Effective mass along ∇x from the ground state's density, in a hexagonal lattice with space group P6

In the infinite continuum, H = −∇² + (∇²√ρ)/√ρ has ground state √ρ, where

ρ = 1 + 0.1 C₁ − 0.2 C₂ + 0.15 C₃ − 0.2 C₄
C₁ = cos x + cos y + cos(x − y)
C₂ = sin z
C₃ = [cos x + cos y + cos(x − y)] cos z
C₄ = cos(3x − y) + cos(2x − 3y) + cos(x + 2y)

The coordinates are the phases of the reciprocal basis vectors, in which ∇² = ∂x² + ∂x∂y + ∂y² + 1.5∂z². For small k along ∇x the lowest band is φ|k|². Bound φ = m/m*, which is also a mean-field condensate's superfluid fraction at this density.

Bounds and percentage ranges are rounded outwards (lower limits down, upper ones up). Percentages come from the printed numbers.

For periodic u, the state √ρ exp(iκ(x + u)) has energy κ²J, where J = ⟨ρ|∇(x + u)|²⟩ is a mean over the cell. The best u is exact to order κ², so φ = min J. Subdividing the cell proves 0.12 ≤ ρ ≤ 1.79, so φ ≥ 0.12. By Cauchy–Schwarz, any conserved current also gives a lower bound. A uniform one gives φ ≥ 1/⟨1/ρ⟩ ≥ 0.83. At fixed x, ρ averages to 1 + 0.1 cos x, so the best u(x) gives the harmonic mean of that, φ ≤ 0.995.

Any u has a residual r = ∇·ρ∇(x + u), and correcting it would lower J by exactly ⟨r (−∇·ρ∇)⁻¹ r⟩. Replacing ρ there by its extremes puts the minimum between J − R/0.12 and J − R/1.79, where R = ⟨r (−∇²)⁻¹ r⟩. These 43 waves are needed, with −∇²f = tf:

wave | t | mean square
f₁ = sin x | 1 | 1/2
f₂ = sin(x − y) | 1 | 1/2
f₃ = sin y | 1 | 1/2
f₄ = sin x cos z | 2.5 | 1/4
f₅ = sin(x − y) cos z | 2.5 | 1/4
f₆ = sin y cos z | 2.5 | 1/4
f₇ = sin(3x − y) | 7 | 1/2
f₈ = sin(2x − 3y) | 7 | 1/2
f₉ = sin(x + 2y) | 7 | 1/2
f₁₀ = sin x sin z | 2.5 | 1/4
f₁₁ = sin(2x − y) | 3 | 1/2
f₁₂ = sin(x + y) | 3 | 1/2
f₁₃ = sin 2x | 4 | 1/2
f₁₄ = sin 2y | 4 | 1/2
f₁₅ = sin(2x − y) cos z | 4.5 | 1/4
f₁₆ = sin(x + y) cos z | 4.5 | 1/4
f₁₇ = sin 2x cos z | 5.5 | 1/4
f₁₈ = sin 2y cos z | 5.5 | 1/4
f₁₉ = sin(3x − 2y) | 7 | 1/2
f₂₀ = sin(2x + y) | 7 | 1/2
f₂₁ = sin(x − 3y) | 7 | 1/2
f₂₂ = sin(3x − y) sin z | 8.5 | 1/4
f₂₃ = sin(3x − 2y) cos z | 8.5 | 1/4
f₂₄ = sin(2x + y) cos z | 8.5 | 1/4
f₂₅ = sin(x + 2y) sin z | 8.5 | 1/4
f₂₆ = sin 3x | 9 | 1/2
f₂₇ = sin(3x − 3y) | 9 | 1/2
f₂₈ = sin 3y | 9 | 1/2
f₂₉ = sin 3x cos z | 10.5 | 1/4
f₃₀ = sin 3y cos z | 10.5 | 1/4
f₃₁ = sin(4x − 2y) | 12 | 1/2
f₃₂ = sin(2x + 2y) | 12 | 1/2
f₃₃ = sin(4x − y) | 13 | 1/2
f₃₄ = sin(x + 3y) | 13 | 1/2
f₃₅ = sin(4x − 2y) cos z | 13.5 | 1/4
f₃₆ = sin(2x + 2y) cos z | 13.5 | 1/4
f₃₇ = sin(4x − y) cos z | 14.5 | 1/4
f₃₈ = sin(x + 3y) cos z | 14.5 | 1/4
f₃₉ = sin(5x − 4y) | 21 | 1/2
f₄₀ = sin(4x + y) | 21 | 1/2
f₄₁ = sin(x − 5y) | 21 | 1/2
f₄₂ = sin(6x − 2y) | 28 | 1/2
f₄₃ = sin(2x + 4y) | 28 | 1/2

∇x·∇C₁ = −f₁ − 0.5 f₂ − 0.5 f₃, ∇x·∇C₂ = 0, ∇x·∇C₃ = −f₄ − 0.5 f₅ − 0.5 f₆ and ∇x·∇C₄ = −2.5 f₇ − 0.5 f₈ − 2 f₉. So u = 0 has r = −0.1 f₁ − 0.05 f₂ − 0.05 f₃ − 0.15 f₄ − 0.075 f₅ − 0.075 f₆ + 0.5 f₇ + 0.1 f₈ + 0.4 f₉ and R = 0.1²×(1/2)/1 + 0.05²×(1/2)/1 + 0.05²×(1/2)/1 + 0.15²×(1/4)/2.5 + 0.075²×(1/4)/2.5 + 0.075²×(1/4)/2.5 + 0.5²×(1/2)/7 + 0.1²×(1/2)/7 + 0.4²×(1/2)/7 ≈ 0.040875, giving 0.659 ≤ φ ≤ 0.978, which gains nothing from below. Next vary u in f₁, f₇ and f₉.

−∇·(C₁∇f₁) = (1/4) f₂ + (1/4) f₃ + (3/4) f₁₁ + (3/4) f₁₂ + f₁₃
−∇·(C₂∇f₁) = f₁₀
−∇·(C₃∇f₁) = (1/4) f₅ + (1/4) f₆ + (3/4) f₁₅ + (3/4) f₁₆ + f₁₇
−∇·(C₄∇f₁) = (3/4) f₁₁ + (1/2) f₁₄ − (1/4) f₂₁ + (3/4) f₂₇ + (3/2) f₃₂ + (7/4) f₃₃
−∇·(C₁∇f₇) = (9/4) f₁₁ + (5/2) f₁₃ + (13/4) f₁₉ + (15/4) f₂₆ + (9/2) f₃₁ + (19/4) f₃₃
−∇·(C₂∇f₇) = 7 f₂₂
−∇·(C₃∇f₇) = (9/4) f₁₅ + (5/2) f₁₇ + (13/4) f₂₃ + (15/4) f₂₉ + (9/2) f₃₅ + (19/4) f₃₇
−∇·(C₄∇f₇) = (7/4) f₈ + (7/4) f₉ + (21/4) f₃₉ + (21/4) f₄₀ + 7 f₄₂
−∇·(C₁∇f₉) = (9/4) f₁₂ + (5/2) f₁₄ + (13/4) f₂₀ + (15/4) f₂₈ + (9/2) f₃₂ + (19/4) f₃₄
−∇·(C₂∇f₉) = 7 f₂₅
−∇·(C₃∇f₉) = (9/4) f₁₆ + (5/2) f₁₈ + (13/4) f₂₄ + (15/4) f₃₀ + (9/2) f₃₆ + (19/4) f₃₈
−∇·(C₄∇f₉) = (7/4) f₇ − (7/4) f₈ + (21/4) f₄₀ − (21/4) f₄₁ + 7 f₄₃

With coefficients c₁, c₇ and c₉, J = 1 + 0.1 c₁ − 0.5 c₇ − 0.4 c₉ + 0.5 c₁² + 3.5 c₇² − 0.35 c₇c₉ + 3.5 c₉². Near its minimum, u = −0.1 f₁ + 0.07 f₇ + 0.06 f₉ has J ≈ 0.9643 and
r = −0.0475 f₂ − 0.0475 f₃ − 0.15 f₄ − 0.07125 f₅ − 0.07125 f₆ + 0.031 f₇ + 0.1035 f₈ + 0.0045 f₉ − 0.02 f₁₀ − 0.02325 f₁₁ − 0.006 f₁₂ − 0.0075 f₁₃ − 0.025 f₁₄ − 0.012375 f₁₅ − 0.009 f₁₆ − 0.01125 f₁₇ − 0.0225 f₁₈ − 0.02275 f₁₉ − 0.0195 f₂₀ + 0.005 f₂₁ + 0.098 f₂₂ − 0.034125 f₂₃ − 0.02925 f₂₄ + 0.084 f₂₅ − 0.02625 f₂₆ − 0.015 f₂₇ − 0.0225 f₂₈ − 0.039375 f₂₉ − 0.03375 f₃₀ − 0.0315 f₃₁ − 0.057 f₃₂ − 0.06825 f₃₃ − 0.0285 f₃₄ − 0.04725 f₃₅ − 0.0405 f₃₆ − 0.049875 f₃₇ − 0.04275 f₃₈ + 0.0735 f₃₉ + 0.1365 f₄₀ − 0.063 f₄₁ + 0.098 f₄₂ + 0.084 f₄₃.
Then R ≈ 0.00888 (its largest parts being 25% from f₄, 13% from f₂ and 13% from f₃), so 0.890 ≤ φ ≤ 0.960. The best u has the symmetry of ∇x·∇ρ, and all such waves up to a cutoff give:

symmetrized waves in u | J ≤ | φ ≥ | φ ≤ | width/(1 − φ) | time
39 with t ≤ 7 | 0.958 | 0.934 | 0.957 | 51% | 6 ms
93 with t ≤ 13 | 0.957 | 0.943 | 0.956 | 29% | 2 ms
222 with t ≤ 22.5 | 0.9550 | 0.9489 | 0.9546 | 13% | 8 ms

So 1.0475 ≤ m*/m ≤ 1.0539. The table's percentages take 1 − φ as 0.0454. Second order in ρ − 1 gives 1 − 0.040875, which is provably too high, by 9.9% to 21% of 1 − φ. Along ∇z, φ lies in [0.9690, 0.9691], so that direction is lighter.

Changing the modulation gives:

ρ | second order | certified φ
1 + 0.05 C₁ − 0.1 C₂ + 0.075 C₃ − 0.1 C₄ | 0.9898 | [0.9894, 0.9895]
1 − 0.05 C₁ + 0.1 C₂ − 0.075 C₃ + 0.1 C₄ | 0.9898 | [0.9897, 0.9898]
1 + 0.1 C₁ + 0.15 C₃ − 0.2 C₄ | 0.9591 | [0.9532, 0.9555]
1 + 0.1 C₁ − 0.2 C₂ − 0.2 C₄ | 0.9625 | [0.9537, 0.9582]
1 + 0.1 C₁ − 0.2 C₂ + 0.15 C₃ | 0.9891 | [0.9892, 0.9893]